Weighted clusters for a compass–Heisenberg-type model on the bilayer honeycomb lattice, K = (−1, −1, −1), J = 0.3

Spins 1/2 with Pauli matrices σ = (X, Y, Z) sit on the infinite bilayer honeycomb lattice. Its 2D cell has four sites (A1 to A4), and A4(0,−1) is A4 shifted by (0,−1) cells. Each cell's eight bonds form three symmetry classes:
class 1, K₁ = −1: x-bonds A1–A4, A1–A4(0,−1), A2–A3, A2–A3(0,−1) (in a layer, making chains)
class 2, K₂ = −1: y-bonds A1–A4(−1,0), A2–A3(−1,0) (in a layer, making dimers)
class 3, K₃ = −1: y-bonds A1–A2, A3–A4 (rungs, making dimers)
H = Σ K σᵞᵢσᵞⱼ + J Σ σᵢ·σⱼ counts each bond once, with J = 0.3. Here γ is the bond's own axis. Bound the ground-state energy per site, e.

Bounds are rounded outwards (lower ones down, upper ones up), and a tiny safety margin can shift even round values. Unless stated otherwise, gaps and percentages come from the printed numbers.

Let k₁, k₂, k₃ be the means of ⟨σᵞσᵞ⟩ over each class and c₁, c₂, c₃ those of ⟨σ·σ⟩ over each class. Then e = −k₁ − 0.5 k₂ − 0.5 k₃ + 0.3 c₁ + 0.15 c₂ + 0.15 c₃. One bond is diagonal in Bell states, with levels 0.1, 1.3, −0.7, −0.7. Term by term, e ≥ −2 × 0.7 = −1.4000.

Any state bounds e from above. These repeat a unit along the given cell vectors, perhaps with commuting or disjoint gates on top, so that interval arithmetic can evaluate them on the infinite lattice.
optimized unit | repeated by | e ≤
eight unentangled spins | (2,−1) (0,1) | −1 + 10⁻⁶
eight spins with 16 commuting gates exp(−iθSᶻSᶻ), one a bond, in local axes | (2,−1) (0,1) | −1.0233
one 16-site cluster | (2,−1) (0,2) | −1.0247
one 16-site cluster joined by four 4-site gates | (2,−1) (0,2) | −1.0290

For Anderson's cluster bound, spread one cell's total couplings, −4 for k₁, −2 for k₂, −2 for k₃, 1.2 for c₁, 0.6 for c₂ and 0.6 for c₃, over the matching terms in a cluster, to make an operator W. Averaged over its symmetry copies, ⟨W⟩ = 4e in the ground state, so e ≥ λ/4 for its lowest eigenvalue λ. The weights can be tuned, and other terms added with weights that cancel over equivalent places, since neither changes that average. These are five of 38 clusters tried with tuned weights, each the best trade-off of bound and simplicity in its size range, except III, picked as a weaker contrast:
I, a square with two of its eight neighbours: A1, A2, A3(−1,0), A4(−1,0), A1(−1,1), A2(−1,1)
II, a class-3 bond with its six neighbours: A1, A2, A3(−1,0), A4(−1,0), A3, A4, A3(0,−1), A4(0,−1)
III, an octagon: A1, A2, A3, A2(1,0), A3(1,−1), A4(1,−1), A1(1,−1), A4(0,−1)
IV, A1 with its four neighbours and six further sites: A1, A4(−1,0), A2, A3(−1,0), A4, A4(0,−1), A1(1,0), A1(1,−1), A4(1,−1), A3, A3(0,−1)
V, a square with its eight neighbours: A1, A2, A3, A4, A1(0,1), A2(0,1), A3(0,−1), A4(0,−1), A1(1,0), A2(1,0), A3(−1,0), A4(−1,0)

The table has certified lower bounds on e, with the number of free weights in brackets. The gap is from a row's best bound to the best trial state's energy, relative to that energy's magnitude, 1.0290.
cluster | sites | bonds by class | equal weights | tuned weights | added pair terms | added four-site terms | gap | seconds
I | 6 | 2+2+3 | −1.1211 | −1.0943 (4) | −1.0927 (8) | −1.0921 (14) | 6.1% | 0.3
II | 8 | 4+2+4 | −1.0894 | −1.0724 (4) | −1.0682 (8) | −1.0667 (14) | 3.7% | 1
III | 8 | 4+2+2 | −1.0897 | none free | none free | none free | 5.9% | 0.2
IV | 11 | 6+4+4 | −1.0883 | −1.0569 (12) | −1.0508 (57) | not run | 2.1% | 13
V | 12 | 6+4+6 | −1.0809 | −1.0542 (6) | −1.0505 (21) | not run | 2.1% | 3
On V, tuned weights close 51% of the gap from −1.0809 and added pair terms 7.1%.

Number the sites of V from 1 to 12. Each row's terms share its weight evenly.
for | terms | equal weight | mean in a ground state of that W | tuned weight
k₁ | 1–4, 2–3 | −4/3 | 0.578 | −1.92
k₁ | 1–8, 2–7, 3–6, 4–5 | −8/3 | 0.642 | −2.08
k₂ | 1–12, 2–11, 3–10, 4–9 | −2 | 0.643 | −2
k₃ | 1–2, 3–4 | −2/3 | 0.513 | −2.46
k₃ | 5–6, 7–8 | −2/3 | 0.517 | 0.15
k₃ | 9–10, 11–12 | −2/3 | 0.878 | 0.31
c₁ | 1–4, 2–3 | 0.4 | 0.175 | 0.51
c₁ | 1–8, 2–7, 3–6, 4–5 | 0.8 | 0.299 | 0.69
c₂ | 1–12, 2–11, 3–10, 4–9 | 0.6 | 0.396 | 0.6
c₃ | 1–2, 3–4 | 0.2 | 0.048 | 0.86
c₃ | 5–6, 7–8 | 0.2 | 0.048 | −0.18
c₃ | 9–10, 11–12 | 0.2 | 0.756 | −0.08
Equal weights let k₃ be 0.513 on 1–2 but 0.878 on the equivalent 9–10. Tuning gives these two terms the weights −1.2 and 0.16, and both means become 0.560 in a mixture of the tuned W's lowest states. With these rounded weights, interval Cholesky factorization proves W ≥ −4.2167, so e ≥ −1.0542.

That optimum still tells apart operators that the lattice makes equivalent. Added terms equalize the sets (a) and (b) in turn, each the best of up to four tried, using three of the 15 further free weights.
set | added terms | mean just before its turn | weight
(a) | Z₁Z₂, Z₃Z₄ | 0.127 | 0.05
(a) | Z₅Z₆, Z₇Z₈ | 0.197 | 0.09
(a) | Z₉Z₁₀, Z₁₁Z₁₂ | 0.028 | −0.14
(b) | X₁X₉, X₂X₁₀, X₃X₁₁, X₄X₁₂ | −0.480 | 0.12
(b) | X₅X₉, X₆X₁₀, X₇X₁₁, X₈X₁₂ | −0.524 | −0.12
The twelve earlier weights are now −2.26, −1.74, −2, −2.42, 0.12, 0.3, 0.73, 0.47, 0.6, 0.81, −0.19, −0.02. With this rounding, W ≥ −4.2027, so e ≥ −1.0507, a gain of 0.0035. With unrounded weights, the two steps bring 81% and 19% of the gain. The table's −1.0505 comes from a separate certificate, with all 21 free weights tuned to seven decimals.

The best lower bound is the table's entry for V with added pair terms, whose certificate isn't printed. So −1.0505 ≤ e ≤ −1.0290, which is 0.0290 to 0.0505 below the unentangled state's −1. Diagonalizing 16 sites with periods (2,−1) (0,2) gives an uncertified −1.0409.
uncertified mean | optimum of cluster V | best trial state | difference × coefficient in e
k₁ | 0.5446 | 0.9494 | −0.4048
k₂ | 0.6123 | 0.1548 | 0.2288
k₃ | 0.5931 | 0.1608 | 0.2162
c₁ | 0.1002 | 0.9389 | 0.2516
c₂ | 0.2385 | −0.6834 | −0.1383
c₃ | 0.2076 | −0.6734 | −0.1322
The last column adds up to 0.0213, which differs from cluster V's gap of 0.0215 owing to rounding.

Retuning cluster IV, without added terms, at other values of J gives these bounds, beside some of its uncertified means:
J | e ≥ | c₁ | c₂ | c₃
−0.3 | −1.7678 | 0.97 | 0.93 | 0.95
−0.1 | −1.3935 | 0.94 | 0.85 | 0.89
0.1 | −1.1513 | 0.18 | 0.45 | 0.37
0.5 | −1.0001 | −0.33 | −0.34 | −0.34
0.7 | −1.4553 | −1.27 | −1.21 | −1.15
1.1 | −2.4996 | −1.43 | −1.34 | −1.26
Used as a trial state at another J, the original ground state has energy e + (c₁ + 0.5 c₂ + 0.5 c₃)(J − 0.3), which can't be below that row's bound. Since e ≤ −1.0290, J = 0.5 gives c₁ + 0.5 c₂ + 0.5 c₃ ≥ (−1.0001 + 1.0290)/0.2 ≥ 0.144 and J = 0.1 gives c₁ + 0.5 c₂ + 0.5 c₃ ≤ (−1.1513 + 1.0290)/(−0.2) ≤ 0.612.